Ground-state bootstrap of a loop of five Josephson junctions

Superconducting islands 1, 2, 3 and 4 and the ground, 0, are joined by the junctions 1–2 (area 2), 1–3, 2–4, 3–0 and 4–0. A junction of the default area, 1, has capacitance C and Josephson energy 3, in units of e²/2C. A further capacitance 2C joins 1–3. H = 4nᵀc⁻¹n + V, where c is the capacitance matrix in units of C, nⱼ = −i ∂/∂φⱼ counts Cooper pairs, with no cut-off, and
  V = −3 cos φ₃ − 3 cos φ₄ − 3 cos(φ₁ − φ₃) − 6 cos(φ₁ − φ₂) − 3 cos(φ₂ − φ₄).
Bound the ground energy E₀ on both sides.

Bounds, including derived ones, are rounded outwards (lower ones down, upper ones up). Gaps and growth factors come from the printed numbers.

Here c = [5, −2, −3, 0; −2, 3, 0, −1; −3, 0, 4, 0; 0, −1, 0, 2], so the charging energy is (80n₁² + 128n₁n₂ + 120n₁n₃ + 64n₁n₄ + 88n₂² + 96n₂n₃ + 88n₂n₄ + 68n₃² + 48n₃n₄ + 68n₄²)/23. The ground state is invariant under (φ₁, φ₂, φ₃, φ₄) → (−φ₁, −φ₂, −φ₃, −φ₄). For an angle θ, write i[H, θ] = 2κm with [θ, m] = i, and V′ = i[m, V]. The stationarity of m sin tθ is the recursion 2κt⟨m cos tθ m⟩ = ⟨V′ sin tθ⟩ − ½κt³⟨cos tθ⟩. For instance, at t = 1:
  θ = φ₁ − φ₃: κ = 28/23, m = (5n₁ + 4n₂ − 2n₃ + 2n₄)/7, V′ = (−6 sin φ₃ + 6 sin φ₄ + 21 sin(φ₁ − φ₃) + 6 sin(φ₁ − φ₂) + 6 sin(φ₂ − φ₄))/7
    ⟨m cos θ m⟩ = (483 + 138⟨cos φ₁⟩ − 196⟨cos(φ₁ − φ₃)⟩ + 138⟨cos(φ₂ − φ₃)⟩ − 138⟨cos(φ₁ − φ₃ + φ₄)⟩ + 138⟨cos(φ₁ − φ₃ − φ₄)⟩ − 138⟨cos(φ₁ − 2φ₃)⟩ − 483⟨cos(2φ₁ − 2φ₃)⟩ − 138⟨cos(2φ₁ − φ₂ − φ₃)⟩ − 138⟨cos(φ₁ + φ₂ − φ₃ − φ₄)⟩ + 138⟨cos(φ₁ − φ₂ − φ₃ + φ₄)⟩)/784
  θ = φ₁ − φ₂: κ = 40/23, m = 0.4n₁ − 0.6n₂ + 0.3n₃ − 0.3n₄, V′ = 0.9 sin φ₃ − 0.9 sin φ₄ + 0.3 sin(φ₁ − φ₃) + 6 sin(φ₁ − φ₂) − 0.9 sin(φ₂ − φ₄)
    ⟨m cos θ m⟩ = (1380 + 207⟨cos(φ₁ − φ₄)⟩ − 400⟨cos(φ₁ − φ₂)⟩ + 69⟨cos(φ₂ − φ₃)⟩ − 207⟨cos(φ₁ − φ₂ + φ₃)⟩ + 207⟨cos(φ₁ − φ₂ + φ₄)⟩ − 207⟨cos(φ₁ − φ₂ − φ₄)⟩ + 207⟨cos(φ₁ − φ₂ − φ₃)⟩ − 69⟨cos(2φ₁ − φ₂ − φ₃)⟩ − 1380⟨cos(2φ₁ − 2φ₂)⟩ − 207⟨cos(φ₁ − 2φ₂ + φ₄)⟩)/1600

For a real periodic F, H is the local energy ε = (H exp F)/exp F plus a positive form in the operators ∂ⱼ − ∂ⱼF. Take
  F = 0.5 cos φ₃ + 0.5 cos φ₄ + cos(φ₁ − φ₃) + 1.2 cos(φ₁ − φ₂) + 0.5 cos(φ₂ − φ₄)
  ∂₁F = −sin(φ₁ − φ₃) − 1.2 sin(φ₁ − φ₂)
  ∂₂F = 1.2 sin(φ₁ − φ₂) − 0.5 sin(φ₂ − φ₄)
  ∂₃F = −0.5 sin φ₃ + sin(φ₁ − φ₃)
  ∂₄F = −0.5 sin φ₄ + 0.5 sin(φ₂ − φ₄)
  ε = (−683 − 40 cos φ₁ − 60 cos φ₂ − 350 cos φ₃ − 350 cos φ₄ − 72 cos(φ₁ − φ₄) − 410 cos(φ₁ − φ₃) − 900 cos(φ₁ − φ₂) − 350 cos(φ₂ − φ₄) − 48 cos(φ₂ − φ₃) + 85 cos 2φ₃ + 60 cos(φ₃ + φ₄) − 60 cos(φ₃ − φ₄) + 85 cos 2φ₄ + 40 cos(φ₁ − φ₃ + φ₄) − 40 cos(φ₁ − φ₃ − φ₄) + 40 cos(φ₁ − 2φ₃) + 72 cos(φ₁ − φ₂ + φ₃) − 72 cos(φ₁ − φ₂ + φ₄) + 72 cos(φ₁ − φ₂ − φ₄) − 72 cos(φ₁ − φ₂ − φ₃) + 60 cos(φ₂ + φ₃ − φ₄) + 60 cos(φ₂ − 2φ₄) − 60 cos(φ₂ − φ₃ − φ₄) + 140 cos(2φ₁ − 2φ₃) + 48 cos(2φ₁ − φ₂ − φ₃) + 288 cos(2φ₁ − 2φ₂) + 40 cos(φ₁ + φ₂ − φ₃ − φ₄) − 40 cos(φ₁ − φ₂ − φ₃ + φ₄) + 72 cos(φ₁ − 2φ₂ + φ₄) + 85 cos(2φ₂ − 2φ₄))/230
A sum of squares proves ε ≥ −10.9, so E₀ ≥ −10.9.

At level L, an operator O combines products of up to L of V's exponentials, and of up to L − 1 with one nⱼ. Every state has ⟨O†O⟩ ≥ 0, and the ground state is stationary and has ⟨O†[H, O]⟩ ≥ 0 too. The least and greatest ⟨H⟩ that they allow bound E₀, by exactly checked semidefinite duals. The gap is from the lower bound to the best trial energy, relative to the zero-point energy, E₀ − min V ≈ 8.25.

L | operators | lower, from ⟨O†O⟩ alone | lower | upper | gap | seconds
1 | 15 | −10.77 | −10.54 | none | 0.095 | 0.1
2 | 105 | −9.835 | −9.784 | −4.97 | 0.0036 | 140

Trial states give E₀ ≤ −5.60 (a product state) and E₀ ≤ −9.754 (all |nⱼ| ≤ 6). With constraints left out at level 2:

restriction | lower | distance from the best trial energy grows by
only multiples of one term's angle | −9.803 | ×1.6
no new operator uses φ₁ − φ₃ | −9.825 | ×2.4
no new operator uses φ₁ − φ₂ | −9.86 | ×3.5

The constraints bound other means too. The last two columns are uncertified.

mean of | certified at level 2, with ⟨H⟩ ≤ the trial energy | an optimum of ⟨O†O⟩ ≥ 0 at level 1 | product state
cos(φ₁ − φ₂) | [0.8114, 0.8202] | 0.82 | 0.53
cos(φ₁ − φ₃) | [0.785, 0.800] | 0.80 | 0.53

With a flux phase of π on junction 2–4 instead, level 2 and a trial state put E₀ in [−7.992, −7.963], higher by at least 1.76. The harmonic approximation min V + ½Σω, with min V ≈ −18 and ω ≈ 3.06, 4.90, 4.90, 4.90, gives −9.12, which is provably too high.